Effective mass along ∇y from the ground state's density, in a monoclinic lattice with space group P2₁

In the infinite continuum, H = −∇² + (∇²√ρ)/√ρ has ground state √ρ, where

ρ = 1 + 0.25 C₁ − 0.2 C₂ − 0.3 C₃ − 0.2 C₄
C₁ = cos x
C₂ = cos z
C₃ = sin x sin y
C₄ = cos y sin z

The coordinates are the phases of the reciprocal basis vectors, in which ∇² = ∂x² + 0.5∂x∂z + 1.25∂y² + 1.5∂z². For small k along ∇y the lowest band is φ|k|². Bound φ = m/m*, which is also a mean-field condensate's superfluid fraction at this density.

Bounds are rounded outwards (lower ones down, upper ones up). Percentages come from the printed numbers.

For periodic u, the state √ρ exp(iκ(y + u)) has energy κ²J, where J = ⟨ρ|∇(y + u)|²⟩ is a mean over the cell. The best u is exact to order κ², so φ = min J/1.25. Subdividing the cell proves 0.4 ≤ ρ ≤ 1.6, so φ ≥ 0.4. By Cauchy–Schwarz, any conserved current also gives a lower bound. A uniform one gives φ ≥ 1/⟨1/ρ⟩ ≥ 0.90, and straight streamlines (Leggett) the mean of each line's harmonic mean, φ ≥ 0.96. At fixed y, ρ averages to 1, so no u(y) improves on φ ≤ 1.

Any u has a residual r = ∇·ρ∇(y + u), and correcting it would lower J by exactly ⟨r (−∇·ρ∇)⁻¹ r⟩. Replacing ρ there by its extremes puts the minimum between J − R/0.4 and J − R/1.6, where R = ⟨r (−∇²)⁻¹ r⟩. These 15 waves are needed, with −∇²f = tf:

wave | t | mean square
f₁ = sin x cos y | 2.25 | 1/4
f₂ = sin y sin z | 2.75 | 1/4
f₃ = cos(x − z) | 2 | 1/2
f₄ = cos(x + z) | 3 | 1/2
f₅ = sin(x − z) sin y | 3.25 | 1/4
f₆ = sin(x − z) cos y | 3.25 | 1/4
f₇ = sin(x + z) sin y | 4.25 | 1/4
f₈ = sin(x + z) cos y | 4.25 | 1/4
f₉ = sin 2y | 5 | 1/2
f₁₀ = sin 2x cos y | 5.25 | 1/4
f₁₁ = cos(x − z) cos 2y | 7 | 1/4
f₁₂ = sin y sin 2z | 7.25 | 1/4
f₁₃ = cos(x + z) cos 2y | 8 | 1/4
f₁₄ = cos 2x sin 2y | 9 | 1/4
f₁₅ = sin 2y cos 2z | 11 | 1/4

∇y·∇C₁ = 0, ∇y·∇C₂ = 0, ∇y·∇C₃ = 1.25 f₁ and ∇y·∇C₄ = −1.25 f₂. So u = 0 has r = −0.375 f₁ + 0.25 f₂ and R = 0.375²×(1/4)/2.25 + 0.25²×(1/4)/2.75 ≈ 0.02131, giving 0.957 ≤ φ ≤ 0.990, which gains nothing from below. Next vary u in f₁ and f₂.

−∇·(C₁∇f₁) = (13/8) f₁₀
−∇·(C₂∇f₁) = f₆ + (5/4) f₈
−∇·(C₃∇f₁) = (5/8) f₉ − (9/8) f₁₄
−∇·(C₄∇f₁) = (3/16) f₃ − (5/16) f₄ + (13/16) f₁₁ − (15/16) f₁₃
−∇·(C₁∇f₂) = −(5/4) f₅ + (3/2) f₇
−∇·(C₂∇f₂) = (17/8) f₁₂
−∇·(C₃∇f₂) = (5/16) f₃ − (7/16) f₄ − (15/16) f₁₁ + (17/16) f₁₃
−∇·(C₄∇f₂) = (5/8) f₉ − (11/8) f₁₅

With coefficients c₁ and c₂, J = 1.25 + 0.1875 c₁ − 0.125 c₂ + 0.5625 c₁² + 0.6875 c₂². Near its minimum, u = −0.17 f₁ + 0.09 f₂ has J ≈ 1.22870 and
r = 0.0075 f₁ + 0.0025 f₂ + 0.0020625 f₃ − 0.0011875 f₄ + 0.028125 f₅ − 0.034 f₆ − 0.03375 f₇ − 0.0425 f₈ − 0.020625 f₉ + 0.0690625 f₁₀ − 0.0529375 f₁₁ + 0.03825 f₁₂ + 0.0605625 f₁₃ + 0.057375 f₁₄ − 0.02475 f₁₅.
Then R ≈ 0.000971 (its largest parts being 23% from f₁₀, 12% from f₁₃ and 11% from f₈), so 0.9810 ≤ φ ≤ 0.9825. The best u has the symmetry of ∇y·∇ρ, and all such waves up to a cutoff give:

symmetrized waves in u | J/1.25 ≤ | φ ≥ | φ ≤ | width/(1 − φ) | time
7 with t ≤ 2.75 | 0.9830 | 0.9810 | 0.9825 | 8.4% | 5 ms
18 with t ≤ 5.25 | 0.98248 | 0.98164 | 0.98227 | 3.5% | 1 ms
43 with t ≤ 9 | 0.982161 | 0.982029 | 0.982128 | 0.55% | 1 ms
98 with t ≤ 15.75 | 0.982106 | 0.982089 | 0.982102 | 0.073% | 7 ms
217 with t ≤ 26.75 | 0.98209867 | 0.98209770 | 0.98209843 | 0.0041% | 9 ms
469 with t ≤ 45 | 0.98209821 | 0.98209818 | 0.98209820 | 0.00011% | 30 ms

So 1.01822811 ≤ m*/m ≤ 1.01822814. Second order in ρ − 1 gives 1 − 0.02131/1.25, which is provably too high, by about 4.8% of 1 − φ. Along ∇x, φ lies in [0.9556, 0.9557], so that direction is heavier. Along ∇z, φ lies in [0.9713, 0.9714], so that direction is heavier.

Changing the modulation gives:

ρ | second order | certified φ
1 + 0.125 C₁ − 0.1 C₂ − 0.15 C₃ − 0.1 C₄ | 0.9957 | [0.9956, 0.9957]
1 − 0.2 C₂ − 0.3 C₃ − 0.2 C₄ | 0.9830 | [0.9824, 0.9825]
1 + 0.25 C₁ − 0.3 C₃ − 0.2 C₄ | 0.9830 | [0.9823, 0.9824]
1 + 0.25 C₁ − 0.2 C₂ − 0.2 C₄ | 0.9955 | [0.9952, 0.9953]
1 + 0.25 C₁ − 0.2 C₂ − 0.3 C₃ | 0.9875 | [0.9869, 0.9870]